Weighted clusters for the SU(4) Heisenberg model on a bond-depleted triangular lattice, J = (0.8, 1)

SU(4) spins, each with four colours, sit on an infinite triangular lattice with 1/2 of its bonds removed. Its 2D cell has four sites (A1, A2, B1, B2), and B2(0,1) is B2 shifted by (0,1) cells. Each cell's six bonds form two symmetry classes:
class 1, J₁ = 0.8: A1–B1, A1–B2, A2–B1, A2–B2(0,1) (making chains)
class 2, J₂ = 1: A1–A2(−1,0), A1–A2(−1,−1) (making chains)
H = Σ J Pᵢⱼ counts each bond once. Pᵢⱼ swaps two sites' colours. Bound the ground-state energy per site, e.

Bounds are rounded outwards (lower ones down, upper ones up), and a tiny safety margin can shift even round values. Unless stated otherwise, gaps and percentages come from the printed numbers.

Let p₁, p₂ be the means of ⟨P⟩ over each class. Then e = 0.8 p₁ + 0.5 p₂. The contents of Young diagrams with at most four rows show p₁ ≥ −1 on a bond and 2p₁ + 2p₂ ≥ −3 on a four-arm star (A1, B1, B2, A2(−1,0), A2(−1,−1)). Multiplying by 0.3 and 0.25 and summing gives e ≥ −1.0500.

Any state bounds e from above. These repeat a unit along the given cell vectors, perhaps with commuting or disjoint gates on top, so that interval arithmetic can evaluate them on the infinite lattice.
optimized unit | repeated by | e ≤
four unentangled spins | (1,0) (0,1) | 10⁻⁶
two 8-site clusters | (2,0) (0,2) | −0.5246
one 8-site cluster joined by two 2-site gates | (1,0) (0,2) | −0.5682

For Anderson's cluster bound, spread one cell's total couplings, 3.2 for p₁ and 2 for p₂, over the matching terms in a cluster, to make an operator W. Averaged over its symmetry copies, ⟨W⟩ = 4e in the ground state, so e ≥ λ/4 for its lowest eigenvalue λ. The weights can be tuned, and other terms added with weights that cancel over equivalent places, since neither changes that average. These are five of 38 clusters tried with tuned weights, each the best trade-off of bound and simplicity in its size range, except IV, picked as a weaker contrast:
I, A1 with its four neighbours: A1, B1, B2, A2(−1,0), A2(−1,−1)
II, a class-1 bond with its four neighbours and one further site: A1, B1, B2, A2(−1,0), A2(−1,−1), A2, B2(−1,0)
III, a class-1 bond with its four neighbours and two further sites: A1, B1, B2, A2(−1,0), A2(−1,−1), A2, B1(−1,0), B2(−1,0)
IV, a class-2 bond with four of its six neighbours and two further sites: A1, A2(−1,0), B1, B1(−1,0), A1(0,1), A2(−1,−1), B2(−1,0), B2(0,1)
V, A1 with its four neighbours and five further sites: A1, B1, B2, A2, A2(0,−1), A1(1,0), A2(−1,0), A2(−1,−1), B1(−1,0), B2(−1,0)

The table has certified lower bounds on e, with the number of free weights in brackets. The gap is from a row's best bound to the best trial state's energy, relative to 0.8932, that state's depth below the infinite-temperature energy 0.325.
cluster | sites | bonds by class | equal weights | tuned weights | added pair terms | added three-site terms | gap | seconds
I | 5 | 2+2 | −1.0501 | none free | none free | none free | 54% | <0.1
II | 7 | 4+2 | −0.9791 | −0.9058 (4) | −0.8970 (8) | −0.8959 (14) | 37% | 0.3
III | 8 | 5+2 | −0.9481 | −0.8915 (5) | −0.8776 (14) | −0.8727 (33) | 34% | 0.7
IV | 8 | 4+3 | −1.1246 | −1.0774 (2) | −1.0771 (4) | −1.0771 (8) | 57% | 0.4
V | 10 | 6+4 | −0.9798 | −0.8726 (3) | −0.8609 (9) | not run | 33% | 4
On V, tuned weights close 26% of the gap from −0.9798 and added pair terms 2.8%. The 7 sites of II beat the 8 of IV by 0.1812.

Number the sites of V from 1 to 10. Each row's terms share its weight evenly.
for | terms | equal weight | mean in a ground state of that W | tuned weight
p₁ | 1–2, 1–3 | 16/15 | −0.454 | 1.97
p₁ | 2–4, 3–5 | 16/15 | −0.835 | 0.62
p₁ | 7–9, 8–10 | 16/15 | −0.944 | 0.61
p₂ | 1–7, 1–8 | 1 | −0.618 | 1.97
p₂ | 4–6, 5–6 | 1 | −0.918 | 0.03
Equal weights let p₁ be −0.944 on 7–9 but −0.454 on the equivalent 1–2. Tuning gives these two terms the weights 0.31 and 0.99, and both means become −0.672 in a mixture of the tuned W's lowest states. For the Young diagrams [4,2,2,2], [4,3,2,1], [4,4,1,1], [5,2,2,1], [5,3,1,1], W's lowest levels are −3.4901, −3.4877, −3.4746, −3.4550, −3.4534, and no other sector goes below the least of them. With these rounded weights, interval Cholesky factorization proves W ≥ −3.4901, so e ≥ −0.8726.

That optimum still tells apart operators that the lattice makes equivalent. Added terms equalize the sets (a), (b) and (c) in turn, each the best of up to four tried, using four of the six further free weights.
set | added terms | mean just before its turn | weight
(a) | P on 1–9, 1–10 | 0.119 | 0.3
(a) | P on 2–6, 3–6 | −0.118 | −0.17
(a) | P on 2–7, 3–8 | −0.254 | −0.13
(b) | P on 2–3 | −0.162 | −0.03
(b) | P on 9–10 | 0.239 | 0.03
(c) | P on 1–6 | 0.395 | 0.02
(c) | P on 4–7, 5–8 | 0.334 | −0.02
The five earlier weights are now 2.07, 0.76, 0.37, 1.81, 0.19. With this rounding, W ≥ −3.4454, so e ≥ −0.8614, a gain of 0.0112. With unrounded weights, the three steps bring 89%, 9% and 2% of the gain. The table's −0.8609 comes from a separate certificate, with all nine free weights tuned to seven decimals.

The best lower bound is the table's entry for V with added pair terms, whose certificate isn't printed. So −0.8609 ≤ e ≤ −0.5682, which is 0.5682 to 0.8609 below the unentangled state's 0. Diagonalizing 8 sites with periods (1,1) (1,−1) gives an uncertified −0.9313, which the lower bound rules out for the infinite lattice.
uncertified mean | optimum of cluster V | best trial state | difference × coefficient in e
p₁ | −0.6611 | −0.4875 | 0.1389
p₂ | −0.6639 | −0.3564 | 0.1538
The last column adds up to 0.2927, which is cluster V's gap.

Retuning cluster III, without added terms, at other values of J₁ gives these bounds, beside its uncertified means:
J₁ | e ≥ | p₁ | p₂
0.2 | −0.5630 | −0.37 | −0.98
0.4 | −0.6439 | −0.43 | −0.94
0.6 | −0.7506 | −0.64 | −0.73
1 | −1.0523 | −0.84 | −0.43
1.2 | −1.2250 | −0.88 | −0.33
1.6 | −1.5889 | −0.93 | −0.20
Used as a trial state at another J₁, the original ground state has energy e + (p₁)(J₁ − 0.8), which can't be below that row's bound. Since e ≤ −0.5682, J₁ = 0.2 gives p₁ ≤ (−0.5630 + 0.5682)/(−0.6) ≤ −0.008.